The Hartree–Fock weight in HSAs, from energy moments

HSAs lies in the yz plane, with z pointing from S to As and H on the +y side. It has S–H = 1.38 Å, S–As = 2.13 Å and ∠HSAs = 106°. Ĥ is the Coulomb Hamiltonian of 12 electrons (38 more are frozen) in 9 orbitals: 15a′² 16a′² 17a′² 18a′² 6a″² 19a′² of Hartree–Fock (RHF) in cc-pVDZ, and the 3 virtual combinations closest to the STO-3G space. Its rounded integrals define a finite-basis problem, not the continuum one. Energies are in mEh, with totals counted from E(RHF) = −2632.247 Eh. The Fock levels are 15a′ −1000 (72% on S), 16a′ −722 (64% on As), 17a′ −545 (57% on S), 18a′ −433 (55% on S), 6a″ −414 (87% on S), 19a′ −290 (93% on As), 7a″ 54 (87% on As), 20a′ 268 (60% on As) and 21a′ 376. Percentages are uncertified weights of orbitals on atoms and, below, of vectors in excitations i → a of the RHF determinant (only the largest are listed).

ψ is the lowest of 1316 ¹A′ states (in Cs), with energy E₀. Bound w = |⟨Φ|ψ⟩|², for the RHF determinant Φ, from its Lanczos coefficients a_k (diagonal) and b_k, which encode its energy moments, and a sharp floor under the second level. Bounds are rounded outwards. Widths are taken from the printed bounds; other table entries, intermediate steps and diagnostics use unrounded values.

As exceptions, (V/D)², the share of the variance and the share of the slack come from the printed numbers.

The second ¹A′ level (94% 19a′² → 7a″²), rounded down, is β = 87. A verified Cholesky factorization of Ĥ − β plus a rank-one term proves that only ψ lies below it (this step needs the whole matrix, and is not timed below). So w is Φ's whole weight below 87. These are the heaviest excitations in ψ, each with the norm V and mean energy D of its part of ĤΦ, and the first-order weight (V/D)² (all uncertified):
excitation | coupling V | energy D | (V/D)² | weight in ψ
18a′ 6a″ → 7a″ 20a′ | 88 | 817 | 0.012 | 0.011
6a″ → 7a″ | 0 | – | 0 | 0.0071
17a′² → 21a′² | 95 | 1293 | 0.0054 | 0.0056
6a″² → 7a″² | 50 | 747 | 0.0045 | 0.0054
19a′² → 7a″² | 20 | 136 | 0.022 | 0.0049

Their V² make up 31% of the variance, b₁² = 253.38². With a₁ = 0, Cantelli's inequality gives w ≥ 87²/(87² + 253.38²) ≈ 0.105. Next, a₂ = 1274.86, so the Ritz values are 637.43 ∓ √(637.43² + 253.38²) = −48.51 and 1323.37. As E₀ is below the first, averaging (Ĥ − 1323.37)² in Φ gives w ≤ (253.38² + 1323.37²)/1371.88² ≈ 0.965 (Gauss). For the other side, the pivots of the Lanczos matrix minus β start from d₁ = −87, with d₂ = 1274.86 − 87 + 253.38²/87 = 1925.8. Closing the chain with a* = β + b₂²/d₂ = 87 + 540.46²/1925.8 = 238.7 makes β an eigenvalue, with the levels −114.3, 87 and 1540.8 (Gauss–Radau) and the lowest eigenvector (1, −0.4511, 0.6907). No spectrum with these moments has less weight below β (Chebyshev–Markov–Stieltjes), so w ≥ 1/(1 + 0.4511² + 0.6907²) ≈ 0.595.

Repeating this for 10 steps (6 ms to find a_k and b_k), the lowest levels also enclose E₀ (Lehmann, Ritz). The last column uses the uncertified w = 0.93299:
k | a_k | b_k | d_k | a* | E₀ ≥ | E₀ ≤ | w ≥ | w ≤ | width/(1 − w)
1 | 0 | 253 | −87 | −651 | −738.0 | 0 | 0.105 | 1 | 13
2 | 1275 | 540 | 1926 | 239 | −114.4 | −48.5 | 0.595 | 0.965 | 5.5
3 | 1870 | 901 | 1631 | 585 | −69.4 | −54.5 | 0.829 | 0.953 | 1.9
4 | 2230 | 1191 | 1646 | 949 | −61.3 | −56.0 | 0.896 | 0.948 | 0.78
5 | 2369 | 1332 | 1420 | 1336 | −59.3 | −56.8 | 0.915 | 0.944 | 0.43
6 | 2605 | 1308 | 1268 | 1437 | −58.6 | −57.3 | 0.923 | 0.941 | 0.27
7 | 2553 | 1130 | 1116 | 1231 | −58.29 | −57.65 | 0.9270 | 0.9369 | 0.15
8 | 2471 | 1095 | 1239 | 1055 | −58.13 | −57.82 | 0.9294 | 0.9348 | 0.081
9 | 2486 | 1141 | 1432 | 995 | −58.03 | −57.89 | 0.9311 | 0.9339 | 0.042
10 | 2495 | 1179 | 1500 | 1013 | −57.977 | −57.917 | 0.9320 | 0.9335 | 0.022

At k = 3, 84% of the slack is in the lower bound, whose spectrum puts 0.13 at 87. The true second level has 0.0022, and the heaviest excited levels have 0.014 at 159 (78% 6a″ → 7a″), 0.0026 at 630 (28% 16a′ → 20a′) and 0.0033 at 880 (11% 18a′² → 20a′²), uncertified. Lowering β to 15 or −29 would leave w ≥ 0.610 or 0.176. Knowing E₀ = −57.94 would give Eckart's w ≥ 87/144.94 ≈ 0.600, and Gordon's w ≤ 1/(1 + (57.94/253.38)²) ≈ 0.951, and then [0.889, 0.943] at k = 2, [0.921, 0.939] at k = 3 and [0.9279, 0.9357] at k = 4.

Varying S–H, with new orbitals each time:
S–H | b₁ | a₂ | b₂ | β | w ≥ (Cantelli) | w at k = 2 | w later | heaviest excitation
1.20 Å | 248 | 1387 | 585 | 91 | 0.118 | [0.605, 0.971] | [0.9388, 0.9420] at k = 9 | 1.0% 18a′ 6a″ → 7a″ 20a′
1.38 Å | 253 | 1275 | 540 | 87 | 0.105 | [0.595, 0.965] | [0.9311, 0.9339] at k = 9 | 1.1% 18a′ 6a″ → 7a″ 20a′
1.60 Å | 260 | 1164 | 540 | 82 | 0.090 | [0.545, 0.957] | [0.9114, 0.9145] at k = 9 | 0.88% 6a″ → 7a″
1.90 Å | 270 | 1061 | 580 | 61 | 0.048 | [0.409, 0.946] | [0.8549, 0.8576] at k = 10 | 1.9% 17a′ 19a′ → 20a′²
2.20 Å | 283 | 1007 | 625 | 19 | 0.004 | [0.207, 0.936] | [0.7721, 0.7761] at k = 11 | 5.1% 19a′² → 20a′²

So w falls at each step from 1.20 Å to 2.20 Å.